Quantum free energy of a double well with a promoting mode at T = 1/2

With ħ and Boltzmann's constant 1, H = (p_x² + p_y²)/2 + V on the whole plane, and V = −2x² + 2y² + (1/4)(x² − (1/2)y)² + (1/2)x⁴. Bound F = −T ln Z, where Z = tr e^(−H/T).

Bounds are rounded outwards (lower ones down, upper ones up), and the gaps between them come from the printed numbers, unless stated otherwise.

Expanded, V = (3/4)x⁴ − (1/4)x²y − 2x² + (33/16)y².

Take a Gaussian state centred at 0 with covariances [7/12, 0; 0, 1/4] in position and [2/3, 0; 0, 16/15] in momentum. By Wick, ⟨x⁴⟩ = 49/48, ⟨x²y⟩ = 0, ⟨x²⟩ = 7/12 and ⟨y²⟩ = 1/4, so ⟨H⟩ = 13/15 + 49/64 − 7/6 + 33/64 = 157/160. The covariances' product has eigenvalues (n + ½)² = 4/15, 7/18, and those Bose occupations give the entropy S = Σ[(n + 1)ln(n + 1) − n ln n] ≈ 0.4733. Any state has ⟨H⟩ − TS ≥ F (Gibbs–Bogoliubov), so F ≤ 0.7446.

Oscillator states |n,m⟩ of frequencies 7/6 and 2 have ⟨H⟩ ≈ 0.82653n² − 0.30442n + 2.0313m + 0.86341, whose lowest values are 0.863, 1.386, 2.895, 3.417, 3.561, 4.926. By Peierls's inequality their Boltzmann factors sum to at most Z, so all those with n, m ≤ 17 together give F ≤ 0.7023.

From below, V = (3/16)x² + 2y² − (11/32)y − 409/256 + P with P = (1/4)(x² − (1/2)y − 11/8)² + (1/2)(x² − 3/2)² ≥ 0. Dropping P lowers every level, and leaves a harmonic well with floor −13209/8192 at (0, 11/128) and ω² = 3/8, 4. The floor plus Σ T ln(2 sinh(ω/2T)), about −1.61243 + 0.13223 + 0.99076, gives F ≥ −0.4895.

Golden–Thompson, tr e^(A+B) ≤ tr e^A e^B, puts F above its classical value: Z ≤ (T/2π) ∫e^(−V/T). The first factor is 0.07958, and interval arithmetic puts the integral at most 17.8712, so F ≥ −0.1761.

Jensen's inequality for paths about their centroid (Feynman–Hibbs) smears V with variance 1/(12T) = 1/6 into (3/4)x⁴ − (1/4)x²y − (5/4)x² + (33/16)y² − (1/24)y + 7/96. The same formula then bounds Z from below, with an integral of at least 3.844, so F ≤ 0.5923.

Another split, picked for its gap in a larger basis, is V = (5/2)x² + 2y² − (3/4)y − 27/4 + P with P = (1/4)(x² − (1/2)y − 3)² + (1/2)(x² − 3)². Now keep P, and let Π project on the harmonic well's states of few quanta. The levels of ΠHΠ bound F from above. Replacing P by the smaller PΠ(ΠPΠ)⁻¹ΠP (Bazley–Fox) bounds it from below, and changes only finitely many harmonic levels, so the rest sum exactly. Gaps are relative to the estimated mean energy above V's minimum, Δ ≈ 2.18.
quanta | states | F ≥ | F ≤ | gap/Δ | time
1 | 3 | −1.207 | 1.128 | 107% | <0.01 s
2 | 6 | 0.114 | 0.672 | 26% | <0.01 s
4 | 15 | 0.475 | 0.493 | 0.83% | <0.01 s
6 | 28 | 0.4783 | 0.4854 | 0.33% | <0.01 s
8 | 45 | 0.47983 | 0.48032 | 0.022% | 0.01 s
12 | 91 | 0.479943 | 0.479969 | 0.0012% | 0.03 s
16 | 153 | 0.4799487 | 0.4799499 | 5.5×10⁻⁵% | 0.08 s
22 | 276 | 0.4799489 | 0.4799490 | 4.6×10⁻⁶% | 0.2 s
With 15 states the first levels lie in [0.639, 0.649], [1.16, 1.20], [2.61, 2.69], [2.89, 2.96], [3.17, 3.24], [4.46, 4.79]. With the first split, 45 states would leave an unrounded gap of 5.9% of Δ. That split's harmonic bound beats the first row's lower bound.

These are the bounds on F over a range of temperatures, with each simple method's parameters chosen anew.
T | harmonic: F ≥ | classical: F ≥ | 276 states | Gaussian: F ≤ | Peierls: F ≤ | Hibbs: F ≤
1 | −1.156 | −0.416 | [−0.041, −0.040] | 0.312 | 0.202 | −0.014
1/2 | −0.490 | −0.177 | [0.479, 0.480] | 0.745 | 0.703 | 0.593
1/4 | −0.308 | −0.402 | [0.613, 0.614] | 0.818 | 0.814 | 0.988
1/8 | −0.263 | −0.698 | [0.640, 0.641] | 0.822 | 0.821 | 1.697